A strict-correlation bound on the ground state of four electrons hopping on 8 sites of a triangular lattice

A finite lattice model has four spin-polarized electrons, at most one per site. Along two unit vectors at 60°, the sites are A (1,0), B (1,1), C (2,1), D (0,2), E (2,2), F (1,3), G (0,4), H (1,4):

  A
   B C
  D   E
     F
    G H

The Coulomb pair energy 60/r is rounded to w = 60, 35, 30, 23, 20, 17, 15 at squared distances r² = 1, 3, 4, 7, 9, 13, 16. A uniform field, adding 12 per unit of the first coordinate, gives the rounded site energies v = A 12, B 12, C 24, D 0, E 24, F 12, G 0, H 12. With n_i counting the particles on site i, the Hamiltonian is Ĥ = T + Σ v_i n_i + W, where W is the total repulsion and T hops with amplitude −t = −20 along the bonds AB, BC, BD, CE, EF, FG, FH, GH. E₀ is its lowest eigenvalue.

Bounds are rounded outwards (lower ones down, upper ones up). Gaps come from the printed numbers.

The pair energies are
   B  C  D  E  F  G  H
A 60 35 35 23 20 17 15
B    60 60 35 30 23 20
C       35 60 35 23 23
D          30 35 30 23
E             60 30 35
F                60 60
G                   60

Upper bounds. Without hopping, the best configuration (list of occupied sites) is ADEG, with repulsion 35 + 23 + 17 + 30 + 30 + 30 = 165 and site energy 36, so E₀ ≤ 201. A trial vector from diagonalizing 70 states gives E₀ ≤ 136.379, with ⟨n⟩ = A 0.91, B 0.22, C 0.32, D 0.88, E 0.58, F 0.21, G 0.50, H 0.38. Gaps are relative to the 64.621 that hopping gains.

Lower bounds. For any potential u, Ĥ = (T + Σ (v_i + u_i) n_i) + (W − Σ u_i n_i). The first part describes free fermions, and is at least the sum of its lowest filled levels, which are rounded down here. The second is classical, and is at least its minimum over the 70 configurations.
1. Take u = 0. The filled levels sum to −35.065 − 24.685 + 0.373 + 6.721 = −52.656. The classical minimum is 161, at ADEH. So E₀ ≥ 108.344 (gap 43%).
2. Take u = −v, which leaves bare hopping. The filled levels sum to −44.860 − 35.856 − 16.097 + 0.000 = −96.813. The classical minimum is 165 + 36 = 201, at ADEG. So E₀ ≥ 104.187 (gap 50%).
3. Take the mean field of the trial occupations, Σ_{j≠i} w_ij ⟨n_j⟩, rounded and shifted: u = (0, 85, 51, 18, 28, 67, 20, 22). The filled levels sum to −4.522 + 4.788 + 15.765 + 35.079 = 51.110. The classical minimum is 228 − 225 = 3, at BCFH. So E₀ ≥ 54.110 (gap 127%).
4. Maximize over u, which is Kohn–Sham theory with the strictly correlated functional, and round: u = (0, 43, 14, 20, 8, 30, 6, 1). The filled levels sum to −24.444 − 3.010 + 11.328 + 16.952 = 0.826. The classical minimum is 188 − 57 = 131, at ABEG (tied with ABFG, ABFH, ACDF, ACDH, ADEG, BDEG and BDEH). So E₀ ≥ 131.826 (gap 7.0%).

Before u is rounded, mixtures of the free ground states and of the classical minima share one density, A 0.90, B 0.25, C 0.36, D 0.85, E 0.55, F 0.23, G 0.50, H 0.37 (uncertified; rounding makes them total 4.01). The determinant of the filled levels is itself a trial state, with energy at most 137.2. The gap of 4.553 has two sources: the trial vector lies 0.622 above step 4's sum of levels and 3.931 above its classical minimum. Eight of the vector's likeliest configurations are
configuration | repulsion W | Σu | W − Σu above its minimum | probability
ADEG | 35 + 23 + 17 + 30 + 30 + 30 = 165 | 34 | 0 | 0.226
ADEH | 35 + 23 + 15 + 30 + 23 + 35 = 161 | 29 | 1 | 0.168
ACDG | 35 + 35 + 17 + 35 + 23 + 30 = 175 | 40 | 4 | 0.120
ACDH | 35 + 35 + 15 + 35 + 23 + 23 = 166 | 35 | 0 | 0.101
ADEF | 35 + 23 + 20 + 30 + 35 + 60 = 203 | 58 | 14 | 0.048
ACDF | 35 + 35 + 20 + 35 + 35 + 35 = 195 | 64 | 0 | 0.042
ABEG | 60 + 23 + 17 + 35 + 23 + 30 = 188 | 57 | 0 | 0.039
ADFG | 35 + 20 + 17 + 35 + 30 + 60 = 197 | 56 | 10 | 0.037

Changing the hopping, with u optimized anew and each gap relative to that hopping's gain:
t | E₀ ≥, with u = 0 | E₀ ≥, best u | E₀ ≤ | gap
1 | 182.8 | 200.518 | 200.651 | 38%
3 | 178.0 | 197.03 | 197.96 | 31%
10 | 154.2 | 173.97 | 176.94 | 12%
20 | 108.3 | 131.826 | 136.379 | 7.0%
30 | 60.6 | 86.10 | 91.76 | 5.2%
100 | −277.1 | −248.37 | −240.45 | 1.8%